A ladder of bounds on the lowest ¹Σ⁺, ³Σ⁺ and ³Π levels of NeHe¹⁰⁺ at R = 1.25 bohr

Two electrons move in the continuum around fixed nuclei: Ne and He are a distance R apart, where R = 1.25. In atomic units Ĥ = h₁ + h₂ + 1/r₁₂, with h = −∇²/2 − 10/r_Ne − 2/r_He. Energies omit the nuclear repulsion, 20/1.25 = 16. The point group is C∞v, of whose rotations about the z axis only multiples of 45° are used to sort the states. In each of the sectors ¹Σ⁺ (totally symmetric), ³Σ⁺ and ³Π (transforming like x), the levels are E₀ ≤ E₁ ≤ …, with each multiplet counted once. Enclose E₀.

Bounds are rounded outwards (lower ones and ρ down, upper ones up). Percentage gaps come from the printed numbers.

The simplest bound unites the centres. With the hydrogen-like g_A = −∇²/2 − 12/r_A, h = (5/6)g_Ne + (1/6)g_He, so dropping the repulsion and filling each g's shells gives at least −144 for singlets (1s²) and −90 for triplets (1s 2s). The states of h below −3.6 are counted by the eigenvalues above 1 of its Birman–Schwinger kernel. Expanding that in 1300 Sturmians, with a bound on the rest, shows that eigenvalue number 31 is at most 0.957, so there are only 30: 10×σ + 6×π + 3×δ + φ. Gaussian orbitals |i⟩ approximate those, and 5×σ + 3×π + δ more allow for correlation. Bounds on their residuals prove h ≥ Σ eᵢ|i⟩⟨i| − 3.6(1 − P), where P projects on all 43. These are the main ones used below, with their radius about the centre of charge, their mean inverse distance from each kind of centre (which shows where they sit) and their e:

orbital | √⟨r²⟩ | ⟨1/r_Ne⟩ | ⟨1/r_He⟩ | e
1σ | 0.271 | 10.00 | 0.80 | −51.617
2σ | 0.531 | 2.42 | 1.10 | −14.613
1π | 0.577 | 2.51 | 0.78 | −14.050
3σ | 0.723 | 2.53 | 0.64 | −13.779
4σ | 1.1 | 1.13 | 2.37 | −9.254
2π | 1.1 | 1.14 | 0.99 | −7.400
5σ | 1.2 | 1.13 | 0.73 | −6.950
3π | 1.3 | 1.15 | 0.56 | −6.655
4π | 1.6 | 0.77 | 0.89 | −4.696

¹Σ⁺ has 15·16/2 (σ⊗σ) + 9·10/2 (π⊗π) + 4·5/2 (δ⊗δ) + 1·2/2 (φ⊗φ) = 176 configurations. ³Σ⁺ has 15·14/2 (σ⊗σ) + 9·8/2 (π⊗π) + 4·3/2 (δ⊗δ) = 147 configurations. ³Π has 15·9 (σ⊗π) + 9·4 (π⊗δ) + 4·1 (δ⊗φ) = 175 configurations. Without repulsion a configuration has its bare energy, the sum of its e. A state with an electron outside P is only known to lie above −51.617 − 3.6 = −55.217, a ceiling on every bound from these orbitals. Bazley's projection restores part of the repulsion: by Cauchy–Schwarz, 1/r₁₂ is at least the operator that is (Q r₁₂ Q)⁻¹ on a set Q of configurations and 0 elsewhere, so that replacement lowers every level.

Alone in Q, a configuration is lifted by 1/⟨r₁₂⟩, which is less than its true ⟨1/r₁₂⟩, while the others stay at their bare energies. The lowest few are:

sector | configuration | bare | ⟨r₁₂⟩ | bare + 1/⟨r₁₂⟩ | ⟨1/r₁₂⟩
¹Σ⁺ | (1σ)² | −51.617 − 51.617 = −103.234 | 0.2187 | −98.66 | 6.25
¹Σ⁺ | 1σ 2σ | −51.617 − 14.613 = −66.230 | 0.5778 | −64.50 | 2.40
¹Σ⁺ | 1σ 3σ | −51.617 − 13.779 = −65.396 | 0.5662 | −63.63 | 2.46
¹Σ⁺ | 1σ 4σ | −51.617 − 9.254 = −60.871 | 1.169 | −60.02 | 1.13
³Σ⁺ | 1σ 2σ | −51.617 − 14.613 = −66.230 | 0.5962 | −64.55 | 2.04
³Σ⁺ | 1σ 3σ | −51.617 − 13.779 = −65.396 | 0.5832 | −63.68 | 2.06
³Σ⁺ | 1σ 4σ | −51.617 − 9.254 = −60.871 | 1.172 | −60.02 | 1.05
³Σ⁺ | 1σ 5σ | −51.617 − 6.950 = −58.567 | 1.158 | −57.70 | 1.06
³Π | 1σ 1π | −51.617 − 14.050 = −65.667 | 0.5361 | −63.80 | 2.26
³Π | 1σ 2π | −51.617 − 7.400 = −59.017 | 1.089 | −58.10 | 1.11
³Π | 1σ 3π | −51.617 − 6.655 = −58.272 | 1.162 | −57.41 | 1.10
³Π | 1σ 4π | −51.617 − 4.696 = −56.313 | 1.598 | −55.69 | 0.761

With Q made of all configurations of the lowest orbitals (11 s in all), each sector's first two levels are bounded as follows:

orbitals | size of Q in ¹Σ⁺ | E₀ ≥ | E₁ ≥ | size of Q in ³Σ⁺ | E₀ ≥ | E₁ ≥ | size of Q in ³Π | E₀ ≥ | E₁ ≥
1 | 1 | −98.662 | −66.230 | 0 | −66.230 | −65.396 | 0 | −65.667 | −59.017
2 | 3 | −98.602 | −65.396 | 1 | −65.396 | −64.553 | 0 | −65.667 | −59.017
4 | 4 | −98.593 | −65.396 | 1 | −65.396 | −64.553 | 2 | −63.797 | −59.017
5 | 7 | −98.518 | −64.469 | 3 | −64.556 | −63.651 | 3 | −63.790 | −59.017
8 | 13 | −98.505 | −64.404 | 7 | −64.502 | −63.644 | 8 | −63.762 | −58.272
13 | 22 | −98.489 | −64.371 | 13 | −64.479 | −63.639 | 18 | −63.712 | −58.078
18 | 47 | −98.465 | −64.345 | 34 | −64.459 | −63.577 | 36 | −63.707 | −58.056
30 | 83 | −98.452 | −64.338 | 63 | −64.453 | −63.558 | 81 | −63.685 | −58.031
35 | 126 | −98.270 | −64.214 | 102 | −64.371 | −63.459 | 115 | −63.586 | −57.995
43 | 176 | −97.564 | −64.066 | 147 | −64.310 | −63.386 | 175 | −63.499 | −57.962

For a normalized ψ of K symmetrized correlated Gaussians, λ = ⟨Ĥ⟩ is an upper bound and r = (Ĥ − λ)ψ is the residual. If λ < ρ ≤ E₁, then (Ĥ − E₀)(Ĥ − ρ) ≥ 0, which gives Temple's E₀ ≥ λ − ‖r‖²/(ρ − λ). Even with half its kinetic energy, h is certified to stay above −107. So with T the electrons' kinetic energy and any s > 0, Ĥ + c ≥ (T + s)/2 for c = 214 + s/2. Dividing the product by Ĥ + c discounts the residual's short wavelengths, and gives the weighted bound E₀ ≥ λ − μ(ρ + c)/(ρ − λ) for a certified μ ≥ 2⟨r|(T + s)⁻¹|r⟩. Both norms are rounded up far enough to cover the rounding of λ.

¹Σ⁺ has ρ = −64.07, s = 50 and c = 239:

K | λ | ‖r‖² | μ | Temple's bound | weighted bound | seconds
1 | −87.944 | 5800 | 17.3 | −330.9 | −214.705 | 0.03
2 | −94.995 | 5070 | 4.67 | −259.0 | −121.412 | 0.05
4 | −96.613 | 3440 | 1.17 | −202.4 | −102.903 | 0.09
8 | −97.074 | 1130 | 0.0863 | −131.4 | −97.532 | 0.2
16 | −97.1054 | 481 | 0.00617 | −111.7 | −97.1381 | 0.4
32 | −97.10759 | 127 | 0.000266 | −100.96 | −97.10900 | 1.0
64 | −97.1076837 | 61.3 | 1.13×10⁻⁵ | −98.97 | −97.1077436 | 2.5

In the last row ρ − λ = 33.0376837, so the weighted bound subtracts 1.13×10⁻⁵·174.93/33.0376837 ≤ 0.0000599.

³Σ⁺ has ρ = −63.39, s = 50 and c = 239:

K | λ | ‖r‖² | μ | Temple's bound | weighted bound | seconds
4 | −63.857 | 1430 | 0.301 | −3126.0 | −177.045 | 0.09
8 | −64.100 | 999 | 0.202 | −1471.2 | −114.063 | 0.2
16 | −64.236 | 637 | 0.0610 | −817.2 | −76.899 | 0.4
32 | −64.273 | 267 | 0.00976 | −366.7 | −66.215 | 1
64 | −64.277 | 119 | 0.000846 | −198.5 | −64.445 | 2.3
128 | −64.2776 | 59.1 | 7.99×10⁻⁵ | −130.9 | −64.2935 | 6.6
256 | −64.27765 | 41.0 | 1.74×10⁻⁵ | −110.5 | −64.28110 | 22

In the last row ρ − λ = 0.88765, so the weighted bound subtracts 1.74×10⁻⁵·175.61/0.88765 ≤ 0.00345.

³Π has ρ = −57.97, s = 50 and c = 239 (its Gaussians also reach ³Φ, which Bazley's bound puts above −55.217):

K | λ | ‖r‖² | μ | Temple's bound | weighted bound | seconds
2 | −61.295 | 2820 | 3.48 | −909.5 | −250.764 | 0.06
4 | −62.917 | 2050 | 1.02 | −477.4 | −100.243 | 0.1
8 | −63.388 | 1130 | 0.165 | −272.0 | −68.902 | 0.3
16 | −63.453 | 391 | 0.0102 | −134.8 | −63.790 | 0.6
32 | −63.4588 | 161 | 0.00110 | −92.8 | −63.4951 | 1.4
64 | −63.45920 | 71.7 | 0.000218 | −76.6 | −63.46639 | 3.4
128 | −63.45926 | 45.6 | 7.43×10⁻⁵ | −71.77 | −63.46172 | 9.3

In the last row ρ − λ = 5.48926, so the weighted bound subtracts 7.43×10⁻⁵·181.03/5.48926 ≤ 0.00246.

Here are the lower bounds together. In brackets is each one's gap to the best upper bound, relative to the ionization energy (the ion's ground energy, from a separate trial function, less this level's upper bound: −51.600 + 97.107 = 45.507 for ¹Σ⁺, −51.600 + 64.277 = 12.677 for ³Σ⁺, −51.600 + 63.459 = 11.859 for ³Π).

method | ¹Σ⁺ | ³Σ⁺ | ³Π
united centres | −144 (103%) | −90 (203%) | −90 (224%)
bare | −103.234 (13%) | −66.230 (15%) | −65.667 (19%)
Bazley, one configuration | −98.662 (3.4%) | −65.396 (8.8%) | −63.802 (2.9%)
Bazley, 43 orbitals | −97.564 (1.0%) | −64.310 (0.26%) | −63.499 (0.34%)
Temple | −98.97 (4.1%) | −110.5 (365%) | −71.77 (70%)
weighted | −97.1077436 (0.00013%) | −64.28110 (0.027%) | −63.46172 (0.021%)
E₀ ∈ | [−97.1077436, −97.1076837] | [−64.28110, −64.27765] | [−63.46172, −63.45926]

³Σ⁺ − ¹Σ⁺ is in [32.8265837, 32.8300936], and the first row whose bound on ³Σ⁺ proves that order is "united centres". ³Π − ¹Σ⁺ is in [33.6459637, 33.6484836], and the first row whose bound on ³Π proves that order is "united centres". Adding 16 for the centres puts ¹Σ⁺ above −81.108, at least 12.739 above separated ground-state Ne⁸⁺ + He²⁺ (at most −(10 − 5/16)² ≤ −93.847, by a screened 1s² trial function). Adding 16 for the centres puts ³Σ⁺ above −48.282, at least 3.718 above separated ground-state Ne⁹⁺ + He⁺ (−50 − 2 = −52). The lowest triplet is ³Σ⁺, as the same methods give ³Π ≥ −63.46172, ³Δ ≥ −57.445 and at least −55.217 in every other sector. The last trial functions have these means, which are not bounds (Σ runs over the electrons, and equivalent centres are averaged):

state | kinetic energy | r₁₂ | 1/r₁₂ | Σ1/r_Ne | Σ1/r_He
¹Σ⁺ | 93.904 | 0.229 | 5.937 | 19.375 | 1.601
³Σ⁺ | 59.722 | 0.658 | 1.838 | 12.194 | 1.948
³Π | 60.427 | 0.576 | 2.115 | 12.284 | 1.578